Closed-form bounds for a C₂₂H₁₆ hydrocarbon with four hexagons in the Hubbard model

The molecule is C₂₂H₁₆, with the SMILES C=Cc1ccc(C=C)c2c1ccc1c3ccccc3ccc12. Its 22 carbons, numbered in that order, have one π orbital each, and the 25 bonds are 1–2–…–8, 9–10–…–22, 3–10, 6–9, 9–22, 13–22 and 14–19. The Hamiltonian is H = −t Σ hᵢⱼ + U Σ nᵢ↑nᵢ↓, where hᵢⱼ = Σσ (c†ᵢσ cⱼσ + h.c.) hops along a bond. Here t = 1 and U = 3, so energies are in units of t.

We bracket E₀, the lowest energy of this finite lattice model with 22 π electrons, from the bond graph and its spectrum. Working figures are rounded, while bounds come from interval arithmetic.

Bounds are rounded outwards (lower ones down, upper ones up), and working figures to the nearest. Gaps and percentages come from the printed bounds, and a percentage after “at least” is rounded down.

The graph is bipartite, with the 11 atoms 1, 3, 5, 7, 9, 11, 13, 15, 17, 19 and 21 on one sublattice and 11 on the other, so by Lieb's theorem the ground state has spin 0. Its adjacency matrix A has no zero eigenvalues, and the eigenvalues are ±x, where y = x² solves y¹¹ − 25y¹⁰ + 264y⁹ − … − 64 = 0. So x = 2.5372, 2.2501, 1.7927, 1.7376, 1.4803, 1.2510, 1.1254, 1, 0.7976, 0.6650 and 0.4070. Dropping the repulsion gives E₀ ≥ −2Σx ≥ −30.088.

At half filling the repulsion equals 1.5Σ(nᵢ − 1)². Give each atom all of its repulsion and half of each hop. Its d neighbours act as one orbital with hopping √d/2, so that star's lowest energy is 0.75 − √(0.5625 + d). With two of degree 1, 12 of degree 2 and eight of degree 3, E₀ ≥ −2×0.5000 − 12×0.8508 − 8×1.1375 = −20.3096.

Langer and Mattis's bound splits H − 16.5 by spin, into two copies of Tσ + 0.75Σsᵢ(nᵢσ − ½), where Tσ is one spin's hopping and sᵢ = 2nᵢ,−σ − 1 = ±1 is conserved. With s the diagonal matrix of those signs, each is at least −½tr√(A² + 0.5625 − 0.75(As + sA)). Changing sign on one sublattice reverses only the last term, so by concavity it can be dropped:
E₀ ≥ 16.5 − tr√(A² + 0.5625) ≈ 16.5 − 2(2.6457 + 2.3718 + 1.9433 + 1.8926 + 1.6595 + 1.4586 + 1.3524 + 1.2500 + 1.0948 + 1.0024 + 0.8533) = −18.5488, and the certified bound is E₀ ≥ −18.549.

Counting closed walks avoids the eigenvalues. From tr A² = 50, Jensen's inequality gives E₀ ≥ 16.5 − 22√(25/11 + 0.5625) ≥ −20.544. The graph has 25 bonds, 36 two-bond paths, 54 three-bond paths, eight three-armed stars and four 6-cycles, so tr A⁴ = 2×25 + 4×36 = 194 and tr A⁶ = 2×25 + 12×36 + 6×54 + 12×8 + 12×4 = 950. The Gauss rule with these moments of y = x² has nodes at the roots of 221y² − 1400y + 1233, 1.05712 and 5.27772, with weights 15.66361 and 6.33639. It can only overestimate √(y + 0.5625), whose fourth derivative is negative, so E₀ ≥ −18.748, which recovers 90% of the 1.995 that Jensen lost.

For upper bounds, let the two spins fill the negative levels of −A with opposite staggered potentials ±Δ. At Δ = 0.9, with ω = √(x² + Δ²), each eigenvalue ±x contributes −x²/ω to the hopping energy and Δ/ω to the total staggered moment.

x | eigenvalues | ω | x²/ω | Δ/ω
2.5372 | 2 | 2.692 | 2.391 | 0.334
2.2501 | 2 | 2.423 | 2.090 | 0.371
1.7927 | 2 | 2.006 | 1.602 | 0.449
1.7376 | 2 | 1.957 | 1.543 | 0.460
1.4803 | 2 | 1.732 | 1.265 | 0.520
1.2510 | 2 | 1.541 | 1.016 | 0.584
1.1254 | 2 | 1.441 | 0.879 | 0.625
1.0000 | 2 | 1.345 | 0.743 | 0.669
0.7976 | 2 | 1.203 | 0.529 | 0.748
0.6650 | 2 | 1.119 | 0.395 | 0.804
0.4070 | 2 | 0.988 | 0.168 | 0.911

The hopping energy is −25.242, and the moment per atom is m = 0.5886. Each atom's double occupancy is (1 − mᵢ²)/4, and uneven moments only lower the total, so this spin-density wave's repulsion is at most 16.5(1 − m²) ≈ 10.784, and E₀ ≤ −14.457. A self-consistent unrestricted determinant reaches −14.533, with |n↑ − n↓| = 0.77 (1, 8), 0.62 (2, 7), 0.60 (4, 5, 20), 0.59 (11, 12, 18, 21), 0.58 (15), 0.57 (16), 0.56 (17), 0.51 (3), 0.50 (6), 0.49 (9), 0.48 (13), 0.47 (10, 14, 22) and 0.46 (19) on the atoms in brackets.

The free determinant Φ can also be mixed with Σ(nᵢ↑ − ½)(nᵢ↓ − ½)Φ. Φ's bond orders pᵢⱼ = (sign A)ᵢⱼ run from 0.428 on 6–7 to 0.897 on 7–8. Before rounding, they have Σp⁴ = 4.297 over all pairs and Σp³ = 6.168 over bonds. By Wick's theorem the new state has norm² v = (22 + 2×4.297)/16 = 1.912, and lies (30.088 + 2×6.168)/(4v) = 5.547 above Φ. This two-state mixture has about −13.588 + 2.7735 − √(2.7735² + 9v), and gives E₀ ≤ −15.804.

A product of singlets puts the six-electron ground state on the hexagons {3, 4, 5, 6, 9, 10} and {13, 14, 19, 20, 21, 22} (at most −4.4333 each) and the two-electron one on 1–2, 7–8, 11–12, 15–16 and 17–18 (1.5 − √6.25 = −1.0000 each). The other eight bonds average to zero, so E₀ ≤ −13.866.

With the two-state mixture, −18.549 ≤ E₀ ≤ −15.804, a gap of 17% of that state's binding energy from separate atoms. A matrix-product state of bond dimension 200 reaches −16.992, so at least 43% of that gap is on the upper side. Redoing the closed-form constructions at other U, with Δ retuned (to 0, the free determinant, for U ≤ 2), gives:

U | E₀ ≥ | ≤ spin-density wave | ≤ two-state mixture | ≤ product of singlets | gap to the best of these
0.5 | −27.502 | −27.337 | −27.422 | −23.378 | 0.29%
1 | −25.227 | −24.587 | −24.913 | −21.009 | 1.3%
2 | −21.475 | −19.087 | −20.230 | −16.999 | 6.2%
4 | −16.229 | −11.459 | −11.501 | −11.479 | 41%
8 | −10.513 | −6.100 | 5.282 | −6.456 | 63%
16 | −5.920 | −3.105 | 38.389 | −3.351 | 77%